O(6) quantum rotors on the lattice of corner-sharing octahedra

Each site of the infinite lattice of corner-sharing octahedra (the anion sites of a cubic perovskite) has a unit vector n with 6 components, whose squared angular momentum L² has levels l(l + 4). A site has 8 neighbours.
H = ½ Σ L_i² − Σ_⟨ij⟩ n_i·n_j.
Bound the ground-state energy per site, e.

Bounds are rounded outwards (lower ones down, upper ones up). Gaps come from the printed bounds.

Write the coupling as −4n·γn, where the matrix γ has 1/8 on bonds. Then −1 ≤ γ ≤ 1, and dropping L² gives e ≥ −4. Next give each bond the share |γ_ij| of its ends' kinetic energy. Its ground state is rotation invariant, and there it is |γ_ij| times the pendulum L² − 8 cos θ, with cos θ = n_i·n_j, which is tridiagonal on the zonal harmonics C_l, since cos θ C_l = ((l + 4)C_(l+1) + l C_(l−1))/(2l + 4). Its off-diagonal entries are negative, so putting any positive numbers in place of the C_l bounds it by the least ratio of a row's value to its C_l. Successive ratios C_l/C_(l−1) = 0.229, 0.152, 0.108, 0.0936, 1, 1, … give at least −1.837. The shares add up to ½ per site, so e ≥ −0.919.

Completing a square gives L_i² ≥ div F_i − F_i² for any tangent field F_i. For a matrix B = b(γ), let F_i be the part of (Bn)_i tangent to the sphere, and s = n_i·(Bn)_i. Then L_i² ≥ 5(B_ii − s) + s² − (Bn)_i², and s² − 5s ≥ −25/4. What is left of H is a quadratic form in unit vectors, which its extreme eigenvalue bounds, so
e ≥ (5/2) tr b − 25/8 − ½ max(b² + 8γ),
with the trace taken per site and the maximum over −1 ≤ γ ≤ 1. Closed walks give tr γ² = 8/8² = 1/8, tr γ³ = 16/8³ = 1/32, tr γ⁴ = 168/8⁴, tr γ⁵ = 720/8⁵ and tr γ⁶ = 5408/8⁶, while tr γ = 0.
b = 3.05 − 1.31γ has tr b = 3.05 and b² + 8γ = 9.3025 + 0.009γ + 1.7161γ² ≤ 11.028, so e ≥ −1.014.
b = 2.98 − 1.41γ − 0.62γ² has tr b = 2.9025 and b² + 8γ = 8.8804 − 0.4036γ − 1.7071γ² + 1.7484γ³ + 0.3844γ⁴ ≤ 8.903, so e ≥ −0.321.
b = 2.94 − 1.38γ − 0.5γ² − 0.26γ³ has tr b ≈ 2.86938 and b² + 8γ = 8.6436 − 0.1144γ − 1.0356γ² − 0.1488γ³ + 0.9676γ⁴ + 0.26γ⁵ + 0.0676γ⁶ ≤ 8.647, so e ≥ −0.276.
The spherical model's b = √(8 − 8γ) has tr b ≥ 2.7683 by Gauss quadrature, so e ≥ −0.205, which is the spin-wave energy less 25/8.

From above, independent rotors with |ψ|² = exp(κ cos θ) have ⟨cos θ⟩ = m(κ) = I₃(κ)/I₂(κ) and energy (5/8)κm − 4m². At κ = 1.3, m = 0.2094 and e ≤ −0.005. Let h = 8γn. The Jastrow state |ψ|² = exp(½β Σ n·h) has, by parts, the energy ((5/8)β − ½)⟨n·h⟩. Take β = 0.35. Given the neighbours, n·h has the mean |h|m(β|h|). As m(x)/x falls, |h| ≤ 8, and ⟨h²⟩ ≥ 8 by Griffiths' inequality, ⟨n·h⟩ ≥ m(2.8) ≥ 0.4059, and e ≤ −0.114. Let |ψ|² be the distribution of the directions of Gaussian vectors, each component with covariance R = (8 + 1.1 − 8γ)^(−1/2). Their correlation ρ ≥ 0.07986 across bonds gives ⟨n_i·n_j⟩ = (75π/256)ρ ₂F₁(½, ½; 4; ρ²) ≥ 0.07353. The kinetic energy is ⅛ of the Fisher information under rotations, which forgetting the lengths can't raise. So it is at most (15/4)(R_ii (R⁻¹)_ii − 1) ≤ 0.1620, and e ≤ 0.1620 − 4 × 0.07353 ≤ −0.132.

The table collects the lower bounds, by the degree of b. Gaps to −0.132 are relative to the best trial state's |e|, 0.132.
method | e ≥ | gap | seconds
single bonds | −0.919 | 596% | –
degree 1 | −1.014 | 668% | 0.007
degree 2 | −0.321 | 143% | 0.007
degree 3 | −0.276 | 109% | 0.01
degree 5 | −0.222 | 68% | 0.02
degree 8 | −0.208 | 58% | 0.03
square root | −0.205 | 55% | 0.1
So −0.205 ≤ e ≤ −0.132. Second-order perturbation theory gives −(4 × 1)/30 ≈ −0.133, which isn't excluded. Spin waves give −4 + 5/2 × 2.768 ≈ 2.92, above a trial state.

With the coupling scaled, and the better lower bound's gap relative to the size of the upper bound:
factor | e ≥ (bonds) | e ≥ (square root) | e ≤ | state | gap
1/8 | −0.01667 | −0.00256 | −0.00207 | Jastrow | 24%
1/4 | −0.06592 | −0.01044 | −0.00822 | Jastrow | 27%
1/2 | −0.2566 | −0.0439 | −0.0317 | Jastrow | 38%
2 | −2.91 | −1.34 | −0.94 | product | 43%
4 | −8.00 | −5.29 | −4.74 | product | 12%
16 | −46.08 | −39.45 | −38.55 | product | 2.3%